The curvature of the energy in N for hard-core bosons on a graph of eight sites and eight bonds

The bonds ⟨ij⟩ are 1–2, 2–3, 2–4, 3–5, 3–6, 4–6, 4–7, 6–8. N bosons, at most one to a site, have H = Σ [V nᵢnⱼ − t(bᵢ†bⱼ + bⱼ†bᵢ)]. With E(N) the lowest eigenvalue, is G = E(N + 1) + E(N − 1) − 2E(N) positive?
  (a) N = 6; t = 2; V = −1
  (b) N = 6; t = 1; V = 4

Bounds are rounded outwards (lower ones down, upper ones up). Percentages come from the rounded numbers as printed.

(a) Take N = 5. No off-diagonal element is positive, so by Perron–Frobenius some ground state is nonnegative and has every symmetry. Up to the site permutations (1 5 8 7)(2 3 6 4) and (1 8)(2 6), the amplitudes (with their weights) are ψ₁ on 11111000 (8), ψ₂ on 11110100 (4), ψ₃ on 11110001 (4), ψ₄ on 11101010 (8), ψ₅ on 11100110 (8), ψ₆ on 11100101 (4), ψ₇ on 11100011 (8), ψ₈ on 11001110 (4), ψ₉ on 11001101 (4), ψ₁₀ on 11001011 (4). The weight w counts the configurations that share an amplitude. H is symmetric for the squared norm Σ wψ², and ⟨H⟩ = Σ wψ(Hψ)/Σ wψ². On the amplitudes, H acts as
  (Hψ)₁ = −6ψ₁ − 2ψ₄ − 2ψ₅
  (Hψ)₂ = −5ψ₂ − 2ψ₃ − 4ψ₅
  (Hψ)₃ = −2ψ₂ − 3ψ₃ − 4ψ₆ − 4ψ₇
  (Hψ)₄ = −2ψ₁ − 3ψ₄ − 2ψ₈ − 2ψ₉
  (Hψ)₅ = −2ψ₁ − 2ψ₂ − 5ψ₅ − 2ψ₇ − 2ψ₈
  (Hψ)₆ = −4ψ₃ − 4ψ₆ − 2ψ₉
  (Hψ)₇ = −2ψ₃ − 2ψ₅ − 2ψ₇ − 2ψ₈ − 2ψ₉ − 2ψ₁₀
  (Hψ)₈ = −4ψ₄ − 4ψ₅ − 4ψ₇ − ψ₈ − 2ψ₁₀
  (Hψ)₉ = −4ψ₄ − 2ψ₆ − 4ψ₇ − 2ψ₉
  (Hψ)₁₀ = −4ψ₇ − 2ψ₈ − 5ψ₁₀
For any positive ψ, the lowest level is a weighted average of the entry-by-entry ratios Hψ/ψ, as the overlap of ψ with that nonnegative ground state shows. So the least ratio is a lower bound (Barta), while ⟨H⟩ is an upper bound. ψ = (8, 13, 14, 8, 15, 10, 14, 16, 11, 13) gives Hψ = (−94, −153, −164, −94, −177, −118, −166, −190, −130, −153), with ratios of about −11.75, −11.77, −11.71, −11.75, −11.8, −11.8, −11.86, −11.875, −11.82, −11.77. The least gives E(5) ≥ −95/8 = −11.875, and ⟨H⟩ = (−6016 − 7956 − 9184 − 6016 − 21240 − 4720 − 18592 − 12160 − 5720 − 7956)/(512 + 676 + 784 + 512 + 1800 + 400 + 1568 + 1024 + 484 + 676) = −1310/111 ≤ −11.8018.

Take N = 6. The amplitudes (with their weights) are ψ₁ on 11111100 (4), ψ₂ on 11111010 (4), ψ₃ on 11111001 (8), ψ₄ on 11110101 (2), ψ₅ on 11101011 (4), ψ₆ on 11100111 (4), ψ₇ on 11001111 (2). Now
  (Hψ)₁ = −6ψ₁ − 4ψ₃
  (Hψ)₂ = −5ψ₂ − 4ψ₃
  (Hψ)₃ = −2ψ₁ − 2ψ₂ − 4ψ₃ − 2ψ₅ − 2ψ₆
  (Hψ)₄ = −6ψ₄ − 4ψ₆
  (Hψ)₅ = −4ψ₃ − 3ψ₅ − 4ψ₇
  (Hψ)₆ = −4ψ₃ − 2ψ₄ − 4ψ₆ − 2ψ₇
  (Hψ)₇ = −8ψ₅ − 4ψ₆ − 2ψ₇
ψ = (12, 10, 16, 14, 19, 19, 24) gives Hψ = (−136, −114, −184, −160, −217, −216, −276), with ratios of about −11.33, −11.4, −11.5, −11.43, −11.42, −11.37, −11.5. The least gives E(6) ≥ −23/2 = −11.5, and ⟨H⟩ = (−6528 − 4560 − 23552 − 4480 − 16492 − 16416 − 13248)/(576 + 400 + 2048 + 392 + 1444 + 1444 + 1152) ≤ −11.4372.

Take N = 7. The amplitudes (with their weights) are ψ₁ on 11111110 (4), ψ₂ on 11111011 (4). Now
  (Hψ)₁ = −7ψ₁ − 2ψ₂
  (Hψ)₂ = −2ψ₁ − 9ψ₂
ψ = (13, 21) gives Hψ = (−133, −215), with ratios of about −10.23, −10.24. The least gives E(7) ≥ −215/21 ≥ −10.2381, and ⟨H⟩ = (−6916 − 18060)/(676 + 1764) = −3122/305 ≤ −10.2360.

Hence G ≥ −10.2381 − 11.875 − 2·(−11.4372) = 0.7613 and G ≤ −10.236 − 11.8018 − 2·(−11.5) = 0.9622, a range of 24% of the uncertified numerical value 0.837. So G > 0, and at any chemical potential μ strictly between 0.4378 and 1.1991, E − μN is lower at N = 6 than at 5 or 7.

(b) Take N = 5. Up to the site permutations (1 5 8 7)(2 3 6 4) and (1 8)(2 6), the amplitudes (with their weights) are ψ₁ on 11111000 (8), ψ₂ on 11110100 (4), ψ₃ on 11110001 (4), ψ₄ on 11101010 (8), ψ₅ on 11100110 (8), ψ₆ on 11100101 (4), ψ₇ on 11100011 (8), ψ₈ on 11001110 (4), ψ₉ on 11001101 (4), ψ₁₀ on 11001011 (4). Now
  (Hψ)₁ = 15ψ₁ − ψ₄ − ψ₅
  (Hψ)₂ = 20ψ₂ − ψ₃ − 2ψ₅
  (Hψ)₃ = −ψ₂ + 12ψ₃ − 2ψ₆ − 2ψ₇
  (Hψ)₄ = −ψ₁ + 12ψ₄ − ψ₈ − ψ₉
  (Hψ)₅ = −ψ₁ − ψ₂ + 11ψ₅ − ψ₇ − ψ₈
  (Hψ)₆ = −2ψ₃ + 16ψ₆ − ψ₉
  (Hψ)₇ = −ψ₃ − ψ₅ + 8ψ₇ − ψ₈ − ψ₉ − ψ₁₀
  (Hψ)₈ = −2ψ₄ − 2ψ₅ − 2ψ₇ + 4ψ₈ − ψ₁₀
  (Hψ)₉ = −2ψ₄ − ψ₆ − 2ψ₇ + 8ψ₉
  (Hψ)₁₀ = −2ψ₇ − ψ₈ + 2ψ₁₀
ψ = (1, 1, 2, 2, 3, 1, 8, 18, 3, 30) gives Hψ = (10, 12, 5, 2, 5, 9, 8, 16, 3, 26), with ratios of about 10, 12, 2.5, 1, 1.67, 9, 1, 0.89, 1, 0.87. The least gives E(5) ≥ 13/15 ≥ 0.8666, and ⟨H⟩ = (80 + 48 + 40 + 32 + 120 + 36 + 512 + 1152 + 36 + 3120)/(8 + 4 + 16 + 32 + 72 + 4 + 512 + 1296 + 36 + 3600) = 1294/1395 ≤ 0.9276.

Take N = 6. The amplitudes (with their weights) are ψ₁ on 11111100 (4), ψ₂ on 11111010 (4), ψ₃ on 11111001 (8), ψ₄ on 11110101 (2), ψ₅ on 11101011 (4), ψ₆ on 11100111 (4), ψ₇ on 11001111 (2). Now
  (Hψ)₁ = 24ψ₁ − 2ψ₃
  (Hψ)₂ = 20ψ₂ − 2ψ₃
  (Hψ)₃ = −ψ₁ − ψ₂ + 16ψ₃ − ψ₅ − ψ₆
  (Hψ)₄ = 24ψ₄ − 2ψ₆
  (Hψ)₅ = −2ψ₃ + 12ψ₅ − 2ψ₇
  (Hψ)₆ = −2ψ₃ − ψ₄ + 16ψ₆ − ψ₇
  (Hψ)₇ = −4ψ₅ − 2ψ₆ + 8ψ₇
ψ = (1, 1, 2, 1, 12, 4, 32) gives Hψ = (20, 16, 14, 16, 76, 27, 200), with ratios of about 20, 16, 7, 16, 6.33, 6.75, 6.25. The least gives E(6) ≥ 25/4 = 6.25, and ⟨H⟩ = (80 + 64 + 224 + 32 + 3648 + 432 + 12800)/(4 + 4 + 32 + 2 + 576 + 64 + 2048) = 576/91 ≤ 6.3297.

Take N = 7. The amplitudes (with their weights) are ψ₁ on 11111110 (4), ψ₂ on 11111011 (4). Now
  (Hψ)₁ = 28ψ₁ − ψ₂
  (Hψ)₂ = −ψ₁ + 18ψ₂
ψ = (1, 10) gives Hψ = (18, 179), with ratios 18, 17.9. The least gives E(7) ≥ 179/10 = 17.9, and ⟨H⟩ = (72 + 7160)/(4 + 400) = 1808/101 ≤ 17.9010.

Hence G ≥ 17.9 + 0.8666 − 2·6.3297 = 6.1072 and G ≤ 17.901 + 0.9276 − 2·6.25 = 6.3286, a range of 3.6% of the numerical value 6.216. So G > 0, and at any chemical potential μ strictly between 5.4631 and 11.5703, E − μN is lower at N = 6 than at 5 or 7.